Choosing moments to bound the energy of a C₁₂H₁₂ non-Kekulé diradical with one hexagon in the Pariser–Parr–Pople model

The molecule is C₁₂H₁₂, with the SMILES [CH2]C(=C)C=C1C=C([CH2])C=CC1=C. Its 12 carbons, numbered in that order, have one π orbital each, and the 12 bonds are 1–2–3, 4–5–6–7–8, 9–10–11–12, 2–4, 5–11 and 7–9. The Hamiltonian is H = −t Σ hᵢⱼ + U Σ nᵢ↑nᵢ↓ + Σ Vᵢⱼ(nᵢ − 1)(nⱼ − 1), where hᵢⱼ = Σσ (c†ᵢσ cⱼσ + h.c.) hops along a bond. Here t = 2.4 eV and U = 11.13 eV. The geometry is idealized as flat, with bonds of 1.4 Å, regular rings, radial bonds from the rings and 120° angles in the chains; 1–2–4–5 and 2–4–5–11 are trans. The last sum has each pair of atoms once. At r Å apart, Vᵢⱼ is the Mataga–Nishimoto form U/(1 + Ur/14.4) rounded to 0.01 eV, which at the shortest distances gives 5.35 eV at 1.40 Å, 3.87 eV at 2.425 Å and 3.52 eV at 2.80 Å.

E₀ is the lowest energy of this finite lattice model with 12 π electrons. Which of 11 families of constraints raise a lower bound on it most cheaply?

Bounds are rounded outwards (lower ones down, upper ones up). Unless stated otherwise, gaps and percentages come from the printed numbers.

The Hückel levels are ±5.493, ±4.302, ±3.540, ±2.646, ±0.952 and 0 (twice) eV, so 12 free electrons leave an open shell, with two in the two orbitals at 0 eV, at a total of −33.87 eV. With the interaction, the best determinant found, with Sᶻ = 1, gives E₀ ≤ −18.803 eV, and a Lanczos vector of spin 1 over 853,776 determinants gives E₀ ≤ −20.602 eV. Their difference, 1.799 eV, serves as the correlation energy.

A ground state makes the matrix ⟨A†B⟩ positive semidefinite for A, B in any list of operators, and has ⟨A†(Σnᵢ − 12)⟩ = 0, so the least ⟨H⟩ under these conditions is a lower bound. The first list has 1, cᵢσ, nᵢ, nᵢ↑nᵢ↓, cᵢ↑cᵢ↓, the spins Sᵢ and their adjoints. Averaging over spin rotations and particle–hole conjugation leaves 311 unknown moments, and the bound is −33.866 eV, which up to rounding is no better than dropping the interaction. No state has the optimal moments found. They make atom 11 empty, single and double with probabilities p₀ = 0.000, p₁ = 1.000 and p₂ = 0.000, for which Cauchy–Schwarz limits √(⟨h₅,₁₁⟩² + ⟨h₁₀,₁₁⟩² + ⟨h₁₁,₁₂⟩²) to √(8p₁)(√p₀ + √p₂) = 0.00, yet they have √(0.773² + 0.906² + 1.590²) = 1.99.

At atom 2 the equations of motion are
  [c₂↑, H] = −2.4c₁↑ − 2.4c₃↑ − 2.4c₄↑ + 11.13n₂↓c₂↑ + φc₂↑,
  [n₂↓c₂↑, H] = 11.13n₂↓c₂↑ + φn₂↓c₂↑ − 2.4(n₂↓c₁↑ − S⁻₂c₁↓ + c†₁↓c₂↑c₂↓) − 2.4(n₂↓c₃↑ − S⁻₂c₃↓ + c†₃↓c₂↑c₂↓) − 2.4(n₂↓c₄↑ − S⁻₂c₄↓ + c†₄↓c₂↑c₂↓),
where φ = 5.35(n₁ − 1) + 5.35(n₃ − 1) + 5.35(n₄ − 1) + 3.87(n₅ − 1) + … is the potential of the other atoms.
They suggest some of these 11 candidates, each taken together with adjoints, spin-rotated images and i ↔ j:
- Hubbard operators: nᵢ↓cᵢ↑ on the 12 atoms
- bond hops: c†ᵢσ cⱼσ′ on the 12 bonds
- bond pairs: cᵢσ cⱼσ′ on the 12 bonds
- spin-dressed electrons: Sᶻᵢcⱼ↑ + S⁻ᵢcⱼ↓ on the 12 bonds
- charge-dressed electrons: nᵢcⱼ↑ on the 12 bonds
- spin twists: Sᵢ×Sⱼ on the 12 bonds
- spin-dressed Hubbard operators: Sᶻᵢ(nⱼ↓ − ½)cⱼ↑ + S⁻ᵢ(nⱼ↑ − ½)cⱼ↓ on the 12 bonds
- distant spin dressings: Sᶻᵢcₖ↑ + S⁻ᵢcₖ↓ on the 16 pairs i, k two bonds apart
- distant hops: c†ᵢσ cₖσ′ on the 16 pairs i, k two bonds apart
- two-site density matrices: ρ ⪰ 0 on the 12 bonds
- three-site density matrices: ρ ⪰ 0 on the 16 connected triples

Each round tries every candidate left. The table gives the share of the remaining gap that it closes, and in brackets the moments that it adds. Of those that close at least 2% and a third of the round's largest share, the best per added moment is kept. A row ends when its family is kept. We stop after six rounds. Figures for sets whose bounds aren't printed use unrounded values.

candidate | round 1 | round 2 | round 3 | round 4 | round 5 | round 6
Hubbard operators | 70% (97) | 60% (85)
bond hops | 80% (368) | 72% (368) | 41% (368)
bond pairs | 39% (132) | 18% (132) | 0% (132) | 4% (100) | 9% (100)
spin-dressed electrons | 0% (248) | 40% (236) | 39% (356) | 48% (340)
charge-dressed electrons | 50% (248) | 31% (236) | 36% (356) | 15% (340) | 19% (540) | 14% (540)
spin twists | 0% (66) | 15% (66) | 2% (66) | 12% (198) | 6% (166) | 5% (166)
spin-dressed Hubbard operators | 0% (280) | 12% (268) | 19% (356) | 11% (356) | 11% (540) | 7% (540)
distant spin dressings | 0% (376) | 11% (376) | 22% (528) | 28% (528) | 26% (816) | 24% (816)
distant hops | 0% (758) | 7% (758) | 1% (726) | 35% (654) | 24% (620) | 27% (580)
two-site density matrices | 29% (12)
three-site density matrices | 59% (588) | 42% (576) | 25% (544) | 21% (464) | 27% (400) | 20% (400)

round | added | moments | largest block | seconds for the kept set | E₀ ≥ | gap/correlation energy
1 | two-site density matrices | 323 | 13 | 0.3 | −30.028 | 524%
2 | Hubbard operators | 408 | 24 | 0.4 | −24.345 | 208%
3 | bond hops | 776 | 25 | 0.9 | −22.796 | 122%
4 | spin-dressed electrons | 1116 | 48 | 1.4 | −21.741 | 63%
5 | bond pairs | 1216 | 48 | 1.3 | −21.640 | 58%
6 | three-site density matrices | 1616 | 48 | 5.1 | −21.428 | 46%

The spin-dressed electrons work together with the two-site density matrices: they raise the bound by under 0.001 eV in round 1, but by 3.798 eV in round 2. Once the Hubbard operators are in, the gain from bond hops falls from 6.797 eV to 1.549 eV. Leaving one family out of the final set multiplies its gap by 1.00 (two-site density matrices), 1.17 (Hubbard operators), 1.92 (bond hops), 2.1 (spin-dressed electrons), 1.01 (bond pairs) and 1.26 (three-site density matrices).

Here are some uncertified moments of the optima found, beside the trial state's. Some spin correlations are left out.

moment | round 1 | round 2 | round 6 | trial state
⟨n₁↑n₁↓⟩ | 0.049 | 0.060 | 0.080 | 0.081
⟨n₂↑n₂↓⟩ | 0.057 | 0.168 | 0.169 | 0.171
⟨n₃↑n₃↓⟩ | 0.048 | 0.063 | 0.082 | 0.082
⟨n₄↑n₄↓⟩ | 0.050 | 0.116 | 0.126 | 0.127
⟨n₅↑n₅↓⟩ | 0.050 | 0.172 | 0.166 | 0.172
⟨h₁₂⟩ | 1.178 | 1.131 | 1.075 | 1.094
⟨h₂₃⟩ | 1.172 | 1.149 | 1.083 | 1.102
⟨h₂₄⟩ | 1.064 | 0.947 | 0.922 | 0.862
⟨h₄₅⟩ | 1.190 | 1.134 | 1.084 | 1.065
⟨h₅₆⟩ | 1.117 | 1.133 | 1.109 | 1.116
⟨S₁·S₂⟩ | – | – | −0.261 | −0.268
⟨S₂·S₃⟩ | – | – | −0.261 | −0.270
⟨S₂·S₄⟩ | – | – | −0.192 | −0.162
⟨S₄·S₅⟩ | – | – | −0.251 | −0.238

The mean occupations per one-electron orbital, each rounded on its own, are:

level | round 1 | round 2 | round 6 | trial state
−5.493 | 1.996 | 1.978 | 1.944 | 1.943
−4.302 | 1.994 | 1.958 | 1.918 | 1.911
−3.540 | 1.953 | 1.942 | 1.907 | 1.892
−2.646 | 1.997 | 1.912 | 1.886 | 1.863
−0.952 | 1.951 | 1.579 | 1.676 | 1.631
0.000 | 1.000 | 1.000 | 1.000 | 1.000
0.952 | 0.049 | 0.421 | 0.324 | 0.369
2.646 | 0.003 | 0.088 | 0.114 | 0.137
3.540 | 0.047 | 0.058 | 0.093 | 0.108
4.302 | 0.006 | 0.042 | 0.082 | 0.089
5.493 | 0.004 | 0.022 | 0.056 | 0.057

With the multipliers checked in interval arithmetic, the families kept give −21.428 ≤ E₀ ≤ −20.602 eV. For the plain Hubbard model on the same graph, in units of t, here is the bracket with the first list and Hubbard operators, and the share of it that one more family closes.

model | Hubbard, U = 1t | Hubbard, U = 2t | Hubbard, U = 4t
E₀ ≤ | −11.572 | −9.497 | −6.566
E₀ ≥ | −11.916 | −10.220 | −7.794
bond hops | 1% | 3% | 5%
bond pairs | 0% | 0% | 0%
spin-dressed electrons | 61% | 59% | 56%
charge-dressed electrons | 13% | 16% | 19%
spin twists | 0% | 0% | 0%
spin-dressed Hubbard operators | 12% | 17% | 26%
distant spin dressings | 54% | 45% | 33%
distant hops | 0% | 0% | 0%
two-site density matrices | 0% | 0% | 0%
three-site density matrices | 19% | 19% | 24%